Limits on short-range order in an alloy on the bcc lattice

The infinite bcc lattice consists of the integer points (x, y, z) with all three coordinates even or all odd, with metric R² = x² + y² + z². A fraction θ of the sites hold solute atoms (n = 1), and the rest host atoms (n = 0). Each symmetry class of pairs has a mean P = ⟨nᵢnⱼ⟩ and a Warren–Cowley parameter α = (P − θ²)/(θ − θ²).

class | R² | example | pairs per site
1 | 3 | (0,0,0) to (1,1,1) | 4
2 | 4 | (0,0,0) to (2,0,0) | 3
3 | 8 | (0,0,0) to (2,2,0) | 6
4 | 11 | (0,0,0) to (3,1,1) | 12

Bound α₄ from both sides, over all arrangements with (θ, α₁, α₂, α₃) = (1/2, 0.3, 0.5, 0.05), (1/4, −0.25, −0.05, 0.05), (1/5, −0.25, 0.75, 0.75), (1/2, 0.75, 0.8, 0.75) or (1/4, −0.3, 0.5, 0.5).

An inequality that holds in every state of a small cluster can be averaged over all the cluster's symmetry images. That makes it a linear constraint on the moments (θ, P₁, P₂, P₃, P₄) in any configuration, periodic or not. Below, a, b, c, … are the values on a cluster's sites, in order, and brackets give the classes of their pairs. Coexisting domains of periodic structures attain any weighted mean of their moments.

For (1/2, 0.3, 0.5, 0.05), P = (1 + α)/4.
Trivially P₁ ≥ 0, so α₁ ≥ −1. Let I be solute atoms only where x ≡ 0 mod 2 (2-site cell, B2 order), with moments (1/2, 0, 1/2, 1/2, 0). Pure I attains it.
On the pair a (0,0,0), b (1,1,1) [in class 1], L₁ = ⟨a(1−b)⟩ = θ − P₁ ≥ 0.
P₁ = θ − L₁ ≤ 1/2, so α₁ ≤ 1. Let II be the pure host, with moments (0, 0, 0, 0, 0). Let III be the pure solute, with moments (1, 1, 1, 1, 1). The mixture (1/2) II + (1/2) III attains it.

Now fix α₁ = 0.3, so that P₁ = 13/40.
On the triangle a (0,0,0), b (2,0,0), c (1,1,1) [ac, bc in class 1; ab in 2], the integer N = a+b−c has ⟨N⟩ = θ and ⟨N²⟩ = 3θ − 4P₁ + 2P₂, so N(N−1) ≥ 0 gives L₂ = θ − 2P₁ + P₂ ≥ 0.
P₂ = 2P₁ + L₂ − θ ≥ 3/20, so α₂ ≥ −2/5. Let IV be solute atoms only where x + y + z ≡ 0, 1 mod 4 (4-site cell, B32 order), with moments (1/2, 1/4, 0, 1/2, 1/4). The mixture (3/20) II + (7/10) IV + (3/20) III attains it.
On (0,0,0), (2,0,0) [in class 2], L₃ = ⟨b(1−a)⟩ = θ − P₂ ≥ 0.
P₂ = θ − L₃ ≤ 1/2, so α₂ ≤ 1. The mixture (13/40) II + (7/20) I + (13/40) III attains it.

Now fix α₂ = 0.5, so that P₁ = 13/40 and P₂ = 3/8.
On a (0,0,0), b (2,0,0), c (0,2,0), d (1,1,1), e (0,0,2) [ad, bd, cd, de in 1; ab, ac, ae in 2; bc, be, ce in 3], N = b+c+e−a−d has ⟨N⟩ = θ and ⟨N²⟩ = 5θ − 4P₁ − 6P₂ + 6P₃, so N(N−1) ≥ 0 gives L₄ = 2θ − 2P₁ − 3P₂ + 3P₃ ≥ 0.
P₃ = (2P₁ + 3P₂ + L₄ − 2θ)/3 ≥ 31/120, so α₃ ≥ 1/30. Let V be solute atoms only where z ≡ 0, 1 mod 4 (4-site cell, B11 order), with moments (1/2, 1/4, 1/3, 1/6, 1/4). Let VI be solute atoms only where x − z ≡ 0, 2 mod 8 (4-site cell, space group Cmme), with moments (1/2, 3/8, 1/3, 1/4, 5/24). The mixture (1/8) II + (13/20) V + (1/10) VI + (1/8) III attains it.
On (0,0,0), (2,2,0) [in class 3], L₅ = ⟨b(1−a)⟩ = θ − P₃ ≥ 0.
P₃ = θ − L₅ ≤ 1/2, so α₃ ≤ 1. The mixture (21/80) II + (9/40) I + (1/4) IV + (21/80) III attains it.

Now fix α₃ = 0.05, so that P₁ = 13/40, P₂ = 3/8 and P₃ = 21/80.
On a (0,0,−2), b (0,−2,0), c (−2,0,0), d (0,0,0), e (1,1,1) [de in 1; ad, bd, cd in 2; ab, ac, bc in 3; ae, be, ce in 4], N = a+b+c−d+e has ⟨N⟩ = 3θ and ⟨N²⟩ = 5θ − 2P₁ − 6P₂ + 6P₃ + 6P₄, so (N−1)(N−2) ≥ 0 gives L₆ = 1 − 2θ − P₁ − 3P₂ + 3P₃ + 3P₄ ≥ 0.
P₄ = (2θ + P₁ + 3P₂ + L₆ − 1 − 3P₃)/3 ≥ 53/240, so α₄ ≥ −7/60. Let VII be solute atoms only where z ≡ 0, 1, 2 mod 6 (6-site cell, space group P4/mmm), with moments (1/2, 1/3, 7/18, 5/18, 2/9). The mixture (1/80) I + (1/8) V + (57/80) VII + (3/20) VI attains it.
On a (1,1,−1), b (0,0,0), c (2,2,0), d (1,−1,1), e (−1,1,1), f (2,0,2), g (0,2,2) [ab, ac, bd, be, df, eg in 1; ad, ae, bc, bf, bg, cf, cg, de, fg in 3; af, ag, cd, ce, dg, ef in 4], N = b+c+f+g−a−d−e has ⟨N⟩ = θ and ⟨N²⟩ = 7θ − 12P₁ + 18P₃ − 12P₄, so N(N−1) ≥ 0 gives L₇ = θ − 2P₁ + 3P₃ − 2P₄ ≥ 0.
P₄ = (θ − 2P₁ + 3P₃ − L₇)/2 ≤ 51/160, so α₄ ≤ 11/40. Let VIII be solute atoms only at (0,0,0), with periods (1,1,1), (−1,3,−1), (−1,−1,3) (4-site cell, space group R-3m), with moments (1/4, 1/16, 0, 0, 1/16). Let IX be solute atoms only where 5x − z ≡ 0, 2, 6, 20 mod 24 (12-site cell, space group Ibam), with moments (1/3, 1/6, 1/6, 1/18, 1/12). The mixture (9/80) II + (1/30) VIII + (3/40) IX + (5/8) V + (37/240) III attains it. These bounds on α₄ span 20% of a lone pair's range, −1 to 1.

For (1/4, −0.25, −0.05, 0.05), P = (1 + 3α)/16, so P₁ = 1/64, P₂ = 17/320 and P₃ = 23/320.
On a (−1,1,−1), b (1,1,−1), c (0,0,0), d (2,0,0), e (0,2,0), f (2,2,0), g (−1,1,1), k (1,1,1), add these lines, whose means follow the arrows:
  −2(a + d + f + g) − 3(b + c + e + k) → −20θ
  3(bc + be + ck + ek) + 2(ac + ae + bd + bf + cg + dk + eg + fk) → 28P₁
  3(bk + ce) + 2(ab + cd + ef + gk) + ag + df → 16P₂
  2(ak + bg + cf + de) → 8P₃
  ad + af + dg + fg → 4P₄
Over 2⁸ states the least sum is −3, so L₈ = 3 − 20θ + 28P₁ + 16P₂ + 8P₃ + 4P₄ ≥ 0.
P₄ = (20θ + L₈ − 3 − 28P₁ − 16P₂ − 8P₃)/4 ≥ 11/320, so α₄ ≥ −3/20. Let X be solute atoms only where x + y + z ≡ 0 mod 4 (4-site cell, D0₃ order), with moments (1/4, 0, 0, 1/4, 0). Let XI be solute atoms only where 3x − z ≡ 0 mod 8 (4-site cell, space group Immm), with moments (1/4, 0, 1/12, 1/24, 1/12). Let XII be solute atoms only at (0,0,0), with periods (0,2,0), (2,0,2), (2,0,−2) (4-site cell, space group P4/mmm), with moments (1/4, 0, 1/12, 1/12, 0). The mixture (9/80) X + (9/40) XI + (33/80) XII + (1/4) VIII attains it.
On a (0,0,−2), b (2,0,−2), c (1,−1,−1), d (1,1,−1), e (0,−2,0), f (2,−2,0), g (0,0,0), k (2,0,0), l (0,2,0), m (2,2,0), o (1,−1,1), p (1,1,1), r (0,0,2), s (2,0,2), add:
  −2(g + k) → −4θ
  2(cg + ck + dg + dk + go + gp + ko + kp) + ac + ad + bc + bd + ce + cf + dl + dm + eo + fo + lp + mp + or + os + pr + ps → 32P₁
  2gk + ab + cd + co + dp + ef + lm + op + rs → 10P₂
  −2(cp + do) → −4P₃
  −(ao + ap + bo + bp + cl + cm + cr + cs + de + df + dr + ds + ep + fp + lo + mo) → −16P₄
Over 2¹⁴ states the least sum is −2, so L₉ = 1 − 2θ + 16P₁ + 5P₂ − 2P₃ − 8P₄ ≥ 0.
P₄ = (1 − 2θ + 16P₁ + 5P₂ − 2P₃ − L₉)/8 ≤ 279/2560, so α₄ ≤ 119/480. Let XIII be solute atoms only where x − 4y + z ≡ 0 mod 12 (6-site cell, space group C2/m), with moments (1/6, 0, 0, 1/36, 1/18). Let XIV be solute atoms only at (0,0,0), (−2,2,0), (3,1,1), (−2,0,2), (0,2,2), (1,−1,3), with periods (4,4,0), (4,0,4), (0,4,4) (32-site cell, space group Fd-3m), with moments (3/16, 0, 0, 1/16, 1/16). Let XV be solute atoms only at (−1,1,−1), (0,−2,0), (0,0,0), (2,2,0), (3,1,1), (−2,2,2), (0,2,2), (−1,−1,3), (1,1,3), (3,1,3), with periods (4,0,−4), (0,4,−4), (2,2,6) (40-site cell, space group C2/m), with moments (1/4, 3/160, 1/20, 7/120, 5/48). Let XVI be solute atoms only where x − 4y + z ≡ 0, 2 mod 12 (6-site cell, space group C2/m), with moments (1/3, 1/24, 1/9, 1/9, 1/6). The mixture (3/800) XIII + (9/25) XIV + (11/80) XI + (9/40) XV + (219/800) XVI only reaches 391/1800. These bounds on α₄ span 30% of a lone pair's range, −1/3 to 1.

For (1/5, −0.25, 0.75, 0.75), P = (1 + 4α)/25, so P₁ = 0, P₂ = 4/25 and P₃ = 4/25.
Trivially P₄ ≥ 0, so α₄ ≥ −1/4. Let XVII be solute atoms only at (0,0,0), (2,0,0), (0,2,0), with periods (2,2,2), (2,−2,2), (−2,2,2) (8-site cell, space group Im-3m), with moments (3/8, 0, 1/4, 1/4, 0). The mixture (13/25) II + (8/25) XVII + (4/25) I attains it.
On a (1,−1,−1), b (−1,1,−1), c (1,1,−1), d (0,0,0), e (2,0,0), f (0,2,0), g (2,2,0), k (−1,−1,1), l (1,−1,1), m (−1,1,1), o (1,1,1), p (0,0,2), r (2,0,2), s (0,2,2), add:
  2(a + b + g + k + r + s) → 12θ
  4(ad + bd + dk + go + or + os) + 2(ae + bf + cd + ce + cf + cg + dl + dm + el + eo + fm + fo + kp + lp + lr + mp + ms + op) → 60P₁
  −2(ao + bo + dg + dr + ds + ko) → −12P₃
  −(af + ap + be + bp + cr + cs + ek + fk + gl + gm + ls + mr) − 2(ag + ar + bg + bs + kr + ks) → −24P₄
Over 2¹⁴ states the least sum is 0, so L₁₀ = θ + 5P₁ − P₃ − 2P₄ ≥ 0.
P₄ = (θ + 5P₁ − P₃ − L₁₀)/2 ≤ 1/50, so α₄ ≤ −1/8. Let XVIII be solute atoms only where z ≡ 0 mod 3 (3-site cell, C11b order), with moments (1/3, 0, 2/9, 1/9, 1/9). The mixture (1/2) II + (2/25) X + (9/50) XVIII + (6/25) I attains it. These bounds on α₄ span 10% of a lone pair's range, −1/4 to 1. They rule out α₄ = 0.

For (1/2, 0.75, 0.8, 0.75), P = (1 + α)/4, so P₁ = 7/16, P₂ = 9/20 and P₃ = 7/16.
On the sites of L₉, add:
  16(g + k) + 4(c + d + o + p) → 48θ
  −2(ac + ad + bc + bd + ce + cf + dl + dm + eo + fo + lp + mp + or + os + pr + ps) − 4(cg + ck + dg + dk + go + gp + ko + kp) → −64P₁
  8gk + 2(ab + ef + lm + rs) − 2(cd + co + dp + op) − 3(ag + bk + eg + fk + gl + gr + km + ks) → −16P₂
  −3(ak + bg + ek + fg + gm + gs + kl + kr) − 4(cp + do) → −32P₃
  4(ao + ap + bo + bp + cl + cm + cr + cs + de + df + dr + ds + ep + fp + lo + mo) → 64P₄
Over 2¹⁴ states the least sum is 0, so L₁₁ = 3θ − 4P₁ − P₂ − 2P₃ + 4P₄ ≥ 0.
P₄ = (4P₁ + P₂ + 2P₃ + L₁₁ − 3θ)/4 ≥ 63/160, so α₄ ≥ 23/40. Let XIX be solute atoms only where x + y − z ≡ 0, 1, 2, 3, 4 mod 10 (10-site cell, space group R-3m), with moments (1/2, 7/20, 3/10, 3/10, 1/5). The mixture (27/80) II + (1/20) I + (1/8) XIX + (3/20) VI + (27/80) III attains it.
On a cluster of 18 sites, optimized weights (not listed), checked on all 2¹⁸ states, give L₁₂ = 25θ − 4P₁ + 3P₂ + 42P₃ − 66P₄ ≥ 0.
P₄ = (25θ − 4P₁ + 3P₂ + 42P₃ − L₁₂)/66 ≤ 1219/2640, so α₄ ≤ 559/660. Let XX be solute atoms only at (−1,−1,−1), (−1,1,−1), (1,1,−1), (1,3,−1), (0,0,0), (2,0,0), (0,2,0), (4,2,0), (0,4,0), (−1,−1,1), (3,−1,1), (1,3,1), (3,3,1), (2,0,2), (4,2,2), (−1,−1,3), (−1,1,3), (1,1,3), (1,3,3), (2,0,4), (4,2,4), (0,4,4), (2,4,4), (4,4,4), with periods (6,0,0), (0,6,0), (0,0,6) (54-site cell, space group P2), with moments (4/9, 4/27, 17/81, 23/162, 20/81). Let XXI be solute atoms only where 2x − y + 5z ≡ 0, 2, 4, 6 mod 16 (8-site cell, space group P-1), with moments (1/2, 3/16, 1/4, 5/24, 5/16). Let XXII be solute atoms only at (−1,−1,−1), (3,−1,−1), (−1,1,−1), (3,1,−1), (−1,3,−1), (0,0,0), (2,0,0), (2,2,0), (4,2,0), (2,4,0), (−1,−1,1), (1,−1,1), (3,−1,1), (−1,3,1), (1,3,1), (0,0,2), (4,0,2), (4,2,2), (4,4,2), (3,−1,3), (1,1,3), (3,1,3), (1,3,3), (0,0,4), (0,4,4), (2,4,4), (4,4,4), with periods (6,0,0), (0,6,0), (0,0,6) (54-site cell, space group C2), with moments (1/2, 11/54, 41/162, 16/81, 49/162). The mixture (653/1680) II + (9/70) XX + (1/21) XXI + (9/280) XXII + (677/1680) III only reaches 211/252. These bounds on α₄ span 14% of a lone pair's range, −1 to 1. They rule out α₄ = 0.

For (1/4, −0.3, 0.5, 0.5), P = (1 + 3α)/16, so P₁ = 1/160, P₂ = 5/32 and P₃ = 5/32.
Trivially P₄ ≥ 0, so α₄ ≥ −1/3. Let XXIII be solute atoms only where 3x − y − 2z ≡ 0 mod 7 (7-site cell, space group R-3), with moments (1/7, 1/28, 0, 0, 0). The mixture (19/80) II + (7/40) XXIII + (11/20) XVII + (3/80) I attains it.
On a cluster of 18 sites, optimized weights (not listed), checked on all 2¹⁸ states, give L₁₃ = 21θ + 76P₁ − 2P₂ − 19P₃ − 40P₄ ≥ 0.
P₄ = (21θ + 76P₁ − 2P₂ − 19P₃ − L₁₃)/40 ≤ 391/6400, so α₄ ≤ −3/400. Let XXIV be solute atoms only where x + y + z ≡ 0, 2 mod 5 (5-site cell, space group R-3m), with moments (2/5, 1/20, 1/5, 1/5, 1/5). The mixture (97/320) II + (11/80) X + (99/320) XVIII + (1/8) XXIV + (1/8) I only reaches −1/60. These bounds on α₄ span 24% of a lone pair's range, −1/3 to 1. They rule out α₄ = 0.

The searches whose results were kept took 5 s.